Ground-state positivity for a compass model in a field on an open chain of five sites

Each site has a spin ½ with Pauli matrices X, Y, Z, and a string is a product of these. Without a trial state, bound ⟨O⟩ from below in every ground state, for
  (a) H = −2X₁X₂ + 2Z₂Z₃ + 2Y₃Y₄ − 2X₄X₅ − X₁ − X₂ − 2X₃ − X₄ − X₅
    O = X₁X₂
  (b) H = −Z₁Z₂ + 2X₂X₃ + 2Z₃Z₄ − X₄X₅ − X₁ − 2X₂ − 2X₃ − 2X₄ − X₅
    O = −Z₃Z₄
  (c) H = 4X₁X₂ + 4Z₂Z₃ + 4X₃X₄ + 4Z₄Z₅ − Z₁ − Z₂ − Z₃ − Z₄ − Z₅
    O = −X₁X₂

Lower bounds are rounded down. Percentages come from the rounded numbers as printed.

(a) No operator A can lower a ground state's energy E₀, so ⟨A†[H, A]⟩ = ⟨A†(H − E₀)A⟩ ≥ 0. Write Re for the Hermitian part. Squares have nonnegative means in any state. Take
  A₁ = 4Y₁ + 3iZ₁X₂ + 4iZ₁ + 3Y₁X₂
    [H, A₁] = −22iZ₁X₂ − 20Y₁ − 22Y₁X₂ − 20iZ₁ − 12Z₁Y₂Z₃ + 12iY₁Y₂Z₃
    Re(A₁†[H, A₁]) = −292 + 296X₁X₂ − 296X₂ + 292X₁ − 72Z₂Z₃ + 72X₁Z₂Z₃
  A₂ = 3Y₂ + 5iX₁Z₂ + 3X₁Y₂ + 3iZ₂
    [H, A₂] = −18iX₁Z₂ − 26Y₂ − 18iZ₂ − 22X₁Y₂ − 12iX₂Z₃ − 12iX₁X₂Z₃
    Re(A₂†[H, A₂]) = −288 + 304X₁X₂ + 296X₂ − 288X₁ − 72Z₂Z₃ − 72X₁Z₂Z₃
  A₃ = 6 − 5X₁X₂ + 3Z₂Z₃
    A₃² = 70 − 60X₁X₂ + 36Z₂Z₃
Let W = Re(A₁†[H, A₁]) + Re(A₂†[H, A₂]) + 4A₃², and compare it with O term by term:
operator | coefficient in W | in 360·O
X₁X₂ | 296 + 304 + 4·(−60) = 360 | 360
X₂ | −296 + 296 = 0 | 0
X₁ | 292 − 288 = 4 | 0
Z₂Z₃ | −72 − 72 + 4·36 = 0 | 0
X₁Z₂Z₃ | 72 − 72 = 0 | 0
1 | −292 − 288 + 4·70 = −300 | 0
So 360·O = W + 300 − 4X₁. As ⟨W⟩ ≥ 0 and no string's mean exceeds 1 in size, ⟨O⟩ ≥ (300 − 4)/360 = 37/45 ≥ 0.8222.

Numerically (uncertified) the mean is 0.935, of which the bound proves 88%.

(b) A commutator with H has mean 0 in any eigenstate. Take
  A₁ = 4X₄X₅ − iZ₃Y₄X₅
    [H, A₁] = −4X₂Y₃Y₄X₅ + 16iZ₃Y₄X₅ − 4X₄X₅ − 2Z₃Z₄ + 4Y₃Y₄X₅ − 4Z₃Z₄X₅
    Re(A₁†[H, A₁]) = −32 − 4X₂X₃ − 68Z₃Z₄ + 2X₄X₅ + 4X₃ + 4X₄
  A₂ = 5Z₃Z₄ + X₄ + 2iX₂Y₃Z₄ − iZ₃Y₄X₅ − 2iY₃Z₄
    A₂†A₂ = 35 + 20X₂X₃ − 10X₄X₅ − 20X₃ + 4X₂Y₃Y₄ + 2Z₃Z₄X₅ − 4Y₃Y₄ − 4X₂X₃X₄X₅ − 8X₂ + 4X₃X₄X₅
  i[H, Z₃Y₄]/2 = 2X₂Y₃Y₄ + 2X₄ + Z₃Z₄X₅ − 2Y₃Y₄ + 2Z₃Z₄, whose mean is 0
Let W = 7Re(A₁†[H, A₁]) + A₂†A₂ − 2(i[H, Z₃Y₄]/2):
operator | in W | in 480·O
Z₃Z₄ | 7·(−68) − 2·2 = −480 | −480
X₂X₃ | 7·(−4) + 20 = −8 | 0
X₄X₅ | 7·2 − 10 = 4 | 0
X₃ | 7·4 − 20 = 8 | 0
X₄ | 7·4 − 2·2 = 24 | 0
X₂Y₃Y₄ | 4 − 2·2 = 0 | 0
Z₃Z₄X₅ | 2 − 2 = 0 | 0
Y₃Y₄ | −4 − 2·(−2) = 0 | 0
X₂X₃X₄X₅ | −4 | 0
X₂ | −8 | 0
X₃X₄X₅ | 4 | 0
1 | 7·(−32) + 35 = −189 | 0
So 480·O = W + 189 + 8X₂X₃ − 4X₄X₅ − 8X₃ − 24X₄ + 4X₂X₃X₄X₅ + 8X₂ − 4X₃X₄X₅. Thus ⟨O⟩ ≥ (189 − 8 − 4 − 8 − 24 − 4 − 8 − 4)/480 = 43/160 ≥ 0.2687.

Numerically the mean is 0.517, of which the bound proves 52%.

(c) Take
  A₁ = 8Y₁ − 4iZ₁X₂ − 8iX₁ + Y₁Z₂
    [H, A₁] = 64iZ₁X₂ − 48Y₁ + 32Z₁Y₂Z₃ + 16iX₁ + 2iX₁Z₂ − 8Z₁Y₂
    Re(A₁†[H, A₁]) = −768 − 712X₁X₂ − 128Z₂Z₃ + 514Z₁ + 32Z₁Z₂ − 32Z₂ + 32X₁X₂Z₃ + 256Y₁Y₂Z₃ − 72Y₁Y₂
  A₂ = 8 + 4Z₂Z₃ − 5Z₁ + 4iX₁Y₂Z₃
    A₂†A₂ = 121 + 64Z₂Z₃ − 80Z₁ − 40Z₁Z₂Z₃ + 32X₁X₂ + 40Y₁Y₂Z₃
  i[H, Y₁X₂]/2 = −4Z₁ − 4Y₁Y₂Z₃ − X₁X₂ + Y₁Y₂, whose mean is 0
  i[H, X₁Y₂]/2 = −4Z₂ + 4X₁X₂Z₃ + Y₁Y₂ − X₁X₂, whose mean is 0
Let W = Re(A₁†[H, A₁]) + 2A₂†A₂ + 84(i[H, Y₁X₂]/2) − 8(i[H, X₁Y₂]/2):
operator | in W | in 724·O
X₁X₂ | −712 + 2·32 + 84·(−1) − 8·(−1) = −724 | −724
Z₂Z₃ | −128 + 2·64 = 0 | 0
Z₁ | 514 + 2·(−80) + 84·(−4) = 18 | 0
Z₁Z₂ | 32 | 0
Z₂ | −32 − 8·(−4) = 0 | 0
X₁X₂Z₃ | 32 − 8·4 = 0 | 0
Y₁Y₂Z₃ | 256 + 2·40 + 84·(−4) = 0 | 0
Y₁Y₂ | −72 + 84 − 8 = 4 | 0
Z₁Z₂Z₃ | 2·(−40) = −80 | 0
1 | −768 + 2·121 = −526 | 0
So 724·O = W + 526 − 18Z₁ − 32Z₁Z₂ − 4Y₁Y₂ + 80Z₁Z₂Z₃. Thus ⟨O⟩ ≥ (526 − 18 − 32 − 4 − 80)/724 = 98/181 ≥ 0.5414.

Numerically the mean is 0.789, of which the bound proves 69%.